Magnetization steps of spins 3/2 on a square prism with all its sides capped

All 12 sites have spin s = 3/2. H = Σ J Sᵢ·Sⱼ over 28 bonds:
J = 1 on 1–2, 1–4, 1–5, 1–9, 1–12, 2–3, 2–6, 2–9, 2–10, 3–4, 3–7, 3–10, 3–11, 4–8, 4–11, 4–12, 5–6, 5–8, 5–9, 5–12, 6–7, 6–9, 6–10, 7–8, 7–10, 7–11, 8–11, 8–12
Bound the lowest energy E(S) of each total spin. With M the total Sᶻ, which M are provably the ground state's in H − hM?

Bounds on E(S) are rounded outwards (lower ones down, upper ones up). Gaps, steps and percentages come from the printed numbers.

The polarized state has E(18) = 28×2.25 = 63. A magnon Σ uᵢS⁻ᵢ lowers this by ε if εuᵢ = Σⱼ J sⱼ(uᵢ − uⱼ). Here Σⱼ J sⱼ is 7.5 on {1…8} and 6 on {9,10,11,12}, which leads to ε(ε − 3)²(ε − 6)²(ε − 9)⁶(ε − 12) = 0. The largest ε is 12. With each spin split into 2s spins 1/2, magnons are bosons whose hard cores and SᶻSᶻ repulsion (J > 0) only raise the energy, so E(18 − k) ≥ 63 − 12k, and ε is the saturation field. A mode with this ε has u = 1 on {1,3,6,8} and −1 on {2,4,5,7}, and 0 elsewhere.

For S = 6, split H − 3M into solvable pieces and their symmetry images, whose minima add up to a lower bound. S(A) sums the spins on the sites A, and a ⊗ b → c gives the sizes of two spins and of their sum. M′ is a piece's own M:
  (1/6) S₁·S(2,4,5) is least at 3/2 ⊗ 9/2 → 3: (1/6)×(−33/4) = −11/8 [8 images]
  (1/3) S(1,2,9)² − M′ is least at spin 1/2: (1/3)×(3/4) − 1×(1/2) = −1/4 [8 images]
  (1/6) S(1,5,9)² − (1/2)M′ is least at spin 1/2: (1/6)×(3/4) − (1/2)×(1/2) = −1/8 [8 images]
Bonds in several pieces get their full J: 2/3 + 2×1/6 = 1 on 1–2; 2×1/3 + 2×1/6 = 1 on 1–5; 2/3 + 1/3 = 1 on 1–9 (and bonds equivalent by symmetry). The pieces' fields total 2×1 + 2×1/2 = 3 on every site. Subtract the squares' s(s+1) terms, 45. The sum is −8×11/8 − 8×1/4 − 8×1/8 − 45 = −59, so at M = S, E(S) ≥ −59 + 3S.

A moment bound minimizes ⟨H⟩ requiring only ⟨O†O⟩ ≥ 0 for spin polynomials O of a given degree (at degree 3, scalars and vectors on connected sites), and that S² acts as S(S+1) in the moments used. From degree 2 it also uses two facts about a sector's lowest state: ⟨[H, Sᵢ·Sⱼ×Sₖ]⟩ = 0, and ⟨[O, [H, O]]⟩ ≥ 0 for O = Σ c Sᵢ·Sⱼ. At S = 6 the sizes are 9 (<0.1 s), 189 (0.2 s) and 1768 (5 s) moments. Certified bounds on E(S), with the pieces retuned for each S:
S | multiplets | magnons ≥ | pieces ≥ | degree 1 ≥ | degree 2 ≥ | degree 3 ≥ | trial ≤
17 | 11 | 51.00 | 51.00 | 28.37 | 50.84 | 50.99 | 51.00
16 | 66 | 39.00 | 39.00 | 17.56 | 39.45 | 39.69 | 39.70
15 | 286 | 27.00 | 27.50 | 7.49 | 28.80 | 29.10 | 29.12
14 | 989 | 15.00 | 16.00 | −1.82 | 18.90 | 19.23 | 19.26
13 | 2871 | 3.00 | 7.00 | −10.38 | 9.75 | 10.10 | 10.14
12 | 7216 | −9.00 | −2.00 | −18.19 | 1.35 | 1.72 | 1.76
11 | 16,016 | −21.00 | −10.50 | −25.25 | −6.30 | −5.93 | −5.88
10 | 31,812 | −33.00 | −19.00 | −31.57 | −13.20 | −12.84 | −12.77
9 | 57,068 | −45.00 | −25.00 | −37.13 | −19.35 | −19.00 | −18.92
8 | 93,016 | −57.00 | −31.00 | −41.94 | −24.76 | −24.43 | −24.33
7 | 138,216 | −69.00 | −36.00 | −46.00 | −29.42 | −29.13 | −29.01
6 | 187,396 | −81.00 | −41.00 | −49.30 | −33.33 | −33.11 | −33.01
5 | 231,308 | −93.00 | −44.00 | −51.86 | −36.32 | −35.94 | −35.73
4 | 258,192 | −105.00 | −47.00 | −53.67 | −38.50 | −38.05 | −37.84
3 | 256,816 | −117.00 | −50.00 | −54.71 | −39.94 | −39.46 | −39.25
2 | 220,286 | −129.00 | −53.00 | −55.00 | −40.66 | −40.15 | −39.94
1 | 149,226 | −141.00 | −53.00 | −54.49 | −40.67 | −40.15 | −39.92
0 | 52,844 | −153.00 | −53.00 | −52.51 | −40.15 | −39.53 | −39.21

Relative to the spectrum's width, about 63 + 39.94 = 102.94, the worst gaps to the trial energies are 111% for magnons (at S = 0), 13% for pieces (at S = 0), 22% for degree 1 (at S = 17), 0.91% for degree 2 (at S = 0) and 0.31% for degree 3 (at S = 0).

M = S is lowest wherever its trial energy − hS is below the lower bound − hS′ of every other spin S′. That proves these steps below saturation:
  M = 2 between h = −39.94 + 40.15 = 0.21 and −39.46 + 39.94 = 0.48
  M = 3 between h = −39.25 + 40.15 = 0.9 and −38.05 + 39.25 = 1.2
  M = 4 between h = −37.84 + 39.46 = 1.62 and −35.94 + 37.84 = 1.9
  M = 5 between h = −35.73 + 38.05 = 2.32 and −33.11 + 35.73 = 2.62
  M = 6 between h = −33.01 + 35.94 = 2.93 and −29.13 + 33.01 = 3.88
  M = 7 between h = −29.01 + 33.11 = 4.1 and −24.43 + 29.01 = 4.58
  M = 8 between h = −24.33 + 29.13 = 4.8 and −19 + 24.33 = 5.33
  M = 9 between h = −18.92 + 24.43 = 5.51 and −12.84 + 18.92 = 6.08
  M = 10 between h = −12.77 + 19 = 6.23 and −5.93 + 12.77 = 6.84
  M = 11 between h = −5.88 + 12.84 = 6.96 and 1.72 + 5.88 = 7.6
  M = 12 between h = 1.76 + 5.93 = 7.69 and 10.1 − 1.76 = 8.34
  M = 13 between h = 10.14 − 1.72 = 8.42 and 19.23 − 10.14 = 9.09
  M = 14 between h = 19.26 − 10.1 = 9.16 and 29.1 − 19.26 = 9.84
  M = 15 between h = 29.12 − 19.23 = 9.89 and 39.69 − 29.12 = 10.57
  M = 16 between h = 39.7 − 29.1 = 10.6 and 51 − 39.7 = 11.3
  M = 17 between h = 51 − 39.69 = 11.31 and 63 − 51 = 12
The widest of these, at 1/3 of the full M, spans 7.9% of the saturation field. With the upper and lower bounds swapped, the same test shows that S = 0 is never lowest at any h ≥ 0. The table leaves M = 1 undecided.